Whole electrons as constraints: quintet CoS⁺ as its bond stretches, (12e, 9o)

The bond length is set to r = 2.01, 4, 5 and 6.4 Å. At each point H is the Coulomb Hamiltonian of 12 electrons in the 9 active orbitals of a ⁵A₁ CASSCF/cc-pVDZ solution, with 15 inner orbitals (9 a₁, 3 b₁, 3 b₂) kept full. This finite model is defined by its integrals in double precision, and its lower bounds say nothing about the continuum.

The active orbitals are rotated to diagonalize their Löwdin population on one side of the bond, A (Co), assigned to A if that exceeds ½, and made natural within each side. At 6.4 Å, A has orbitals 1, 2, 3, 4, 5 and 6 of these (C2v labels):
1 (b₁): Co 3dπ
2 (b₂): Co 3dπ
3 (a₁): Co 3dδ
4 (a₂): Co 3dδ
5 (a₁): Co 4sσ
6 (a₁): Co 3dσ
7 (a₁): S 3pσ
8 (b₁): S 3pπ
9 (b₂): S 3pπ

E(r) is H's lowest quintet eigenvalue, in millihartree (mEh) from −1778.701 hartree, and the stretching energy is E(6.4 Å) − E(2.01 Å). Do the density-matrix lower bounds share out fractions of an electron, and what does it buy to forbid that?

Energy bounds are rounded outwards (lower ones down, upper ones up). The gaps and percentages that follow come from the printed numbers.

⟨H⟩ is linear in the one- and two-electron density matrices (the moments), so its minimum under conditions that every state obeys is a lower bound, here certified in interval arithmetic. The minimizing moments are called the optimum. With annihilators a, occupations n = a†a and their total N, ⟨B†B⟩ ≥ 0 for any linear combination B of monomials aa (D), a†a† (Q) or a†a (G). For aaa (T1) or a†aa (T2), the three-electron terms cancel in ⟨B†B + BB†⟩ ≥ 0. T2′ is ⟨B†B + CC†⟩ ≥ 0, where C is of type a†aa and B adds single annihilators to it. The moments are averaged over the quintet (Ψ's below, too), and obey the sum rules ⟨S²⟩ = 6 and ⟨X(N − 12)⟩ = 0 for X = 1 or a†a.

A count K, meaning a sum of occupations with integer coefficients, has integer eigenvalues, so ⟨(K − j)(K − j − 1)⟩ ≥ 0 for every whole j. This cut is linear in the moments. It says that if ⟨K⟩ has the fractional part f, then K's variance is at least f(1 − f), where G only asks for 0.

Full CI gives a numerically exact trial state Ψ, and a stretching energy of 36.91 mEh. Each lower bound below is followed by its gap to the trial energy, as a share of that. N_A counts the active electrons on A, and is listed by its mean and variance (rounded and uncertified). A ! marks a variance that no state could have.
r | E ≤ | N_A in Ψ | E ≥ by DQG | its N_A | E ≥ by DQG+T1+T2′ | its N_A
2.01 Å | 0.07 | 7.604, 0.381 | −37.8 (103%) | 7.673, 0.286 | −10.04 (27%) | 7.658, 0.340
4 Å | 28.92 | 8.012, 0.012 | −5.7 (94%) | 8.092, 0.016 ! | 19.41 (26%) | 8.079, 0.011 !
5 Å | 34.14 | 8.002, 0.002 | −5.8 (108%) | 8.135, 0.003 ! | 18.54 (42%) | 8.131, 0.001 !
6.4 Å | 36.98 | 8.000, 0.000 | −8.6 (123%) | 8.164, 0.000 ! | 15.5 (58%) | 8.162, 0.000 !
So at 6.4 Å, DQG and DQG+T1+T2′ share the charge between the sides as no state or mixture of states could.

At 6.4 Å, Ψ has the leading weights |221111211⟩ 0.828, |112211211⟩ 0.172 (digits are occupations), and the mean occupations 1.83, 1.83, 1.17, 1.17, 1.00, 1.00, 2.00, 1.00, 1.00. The DQG optimum has 1.45, 1.45, 1.42, 1.42, 1.00, 1.41, 1.74, 1.05, 1.05. A search over coefficients 0 and ±1 now adds, at first one at a time, cuts that are violated by over 0.001 (n with no arrow counts both spins). Each line describes the optimum under the cuts above it, only the first few are shown, and a sum marked ≈ was taken before rounding. From DQG, each line's cut is the best of up to six tried, except an opening one for N_A.

From DQG, where E ≥ −8.6:
K = N_A = n₁ + n₂ + n₃ + n₄ + n₅ + n₆ has the mean 8.164 and the variance 0.000, below 0.164×0.836 = 0.137 (in Ψ, 8.000 and 0.000). Imposing ⟨(K − 8)(K − 9)⟩ ≥ 0 gives E ≥ 5.9, with 32% of the gap closed.
K = n₃ + n₄ has the mean 2.778 and the variance 0.028, below 0.778×0.222 = 0.173 (in Ψ, 2.344 and 0.570). Imposing ⟨(K − 2)(K − 3)⟩ ≥ 0 gives E ≥ 8.4, with 37% of the gap closed so far.
K = n₃ + n₄ − n₆ has the mean 1.523 and the variance 0.044, below 0.523×0.477 = 0.249 (in Ψ, 1.344 and 0.570). Imposing ⟨(K − 1)(K − 2)⟩ ≥ 0 gives E ≥ 9.3, with 39% of the gap closed so far.

From DQG+T1+T2′, where E ≥ 15.5:
K = N_A = n₁ + n₂ + n₃ + n₄ + n₅ + n₆ has the mean 8.162 and the variance 0.000, below 0.162×0.838 = 0.136 (in Ψ, 8.000 and 0.000). Imposing ⟨(K − 8)(K − 9)⟩ ≥ 0 gives E ≥ 29.63, with 66% of the gap closed.
K = n₃ + n₄ has the mean 2.709 and the variance 0.180, below 0.709×0.291 = 0.206 (in Ψ, 2.344 and 0.570). Imposing ⟨(K − 2)(K − 3)⟩ ≥ 0 gains next to nothing.

At 4 Å, the orbitals are 1 [Co 3dπ, b₁], 2 [Co 3dπ, b₂], 3 [Co 3dδ, a₁], 4 [Co 3dδ, a₂], 5 [Co 4sσ, a₁], 6 [Co 3dσ, a₁], 7 [S 3pσ, a₁], 8 [S 3pπ, b₁] and 9 [S 3pπ, b₂], with the first 6 on A. Ψ has the leading weights |221111211⟩ 0.815, |112211211⟩ 0.173, |221121111⟩ 0.0098, |112221111⟩ 0.0021, and the mean occupations 1.82, 1.82, 1.18, 1.18, 1.01, 1.00, 1.99, 1.00, 1.00. The DQG optimum has 1.44, 1.44, 1.41, 1.41, 1.03, 1.38, 1.87, 1.02, 1.02.

From DQG, where E ≥ −5.7:
K = N_A = n₁ + n₂ + n₃ + n₄ + n₅ + n₆ has the mean 8.092 and the variance 0.016, below 0.092×0.908 = 0.084 (in Ψ, 8.012 and 0.012). Imposing ⟨(K − 8)(K − 9)⟩ ≥ 0 gives E ≥ −2.7, with 8.7% of the gap closed.
K = n₃ + n₄ has the mean 2.782 and the variance 0.028, below 0.782×0.218 = 0.170 (in Ψ, 2.351 and 0.578). Imposing ⟨(K − 2)(K − 3)⟩ ≥ 0 gives E ≥ −0.3, with 16% of the gap closed so far.
K = n₃ + n₄ − n₆ has the mean 1.541 and the variance 0.050, below 0.541×0.459 = 0.248 (in Ψ, 1.351 and 0.578). Imposing ⟨(K − 1)(K − 2)⟩ ≥ 0 gives E ≥ 0.5, with 18% of the gap closed so far.

From DQG+T1+T2′, where E ≥ 19.41:
K = N_A = n₁ + n₂ + n₃ + n₄ + n₅ + n₆ has the mean 8.079 and the variance 0.011, below 0.079×0.921 = 0.073 (in Ψ, 8.012 and 0.012). Imposing ⟨(K − 8)(K − 9)⟩ ≥ 0 gives E ≥ 21.42, with 21% of the gap closed.
K = n₃ + n₄ has the mean 2.720 and the variance 0.179, below 0.720×0.280 = 0.202 (in Ψ, 2.351 and 0.578). Imposing ⟨(K − 2)(K − 3)⟩ ≥ 0 gains next to nothing.

The lower bounds after up to 80 such cuts each (at most 12 a round), with the share of each gap that the cut for N_A alone closes, and that all of them close (– if the search found none violated by over 0.001 at the start, or there was no gap):
r | DQG and cuts | N_A alone | all cuts | DQG+T1+T2′ and cuts | N_A alone | all cuts
2.01 Å | −35.0 (95%) | – | 7.4% | −9.80 (27%) | – | 2.4%
4 Å | 0.6 (77%) | 8.7% (E ≥ −2.7) | 18% | 21.43 (20%) | 21% (E ≥ 21.42) | 21%
5 Å | 6.5 (75%) | 22% (E ≥ 3.0) | 31% | 26.78 (20%) | 53% (E ≥ 26.76) | 53%
6.4 Å | 9.4 (75%) | 32% (E ≥ 5.9) | 39% | 29.66 (20%) | 66% (E ≥ 29.63) | 66%

At 6.4 Å, DQG with cuts (9.8 s, the whole search included) is still looser than DQG+T1+T2′ without (4.2 s). In this orbital space the stretching energy is at least −8.6 − 0.07 = −8.67 mEh by DQG, and at least 29.66 − 0.07 = 29.59 by DQG+T1+T2′ and cuts.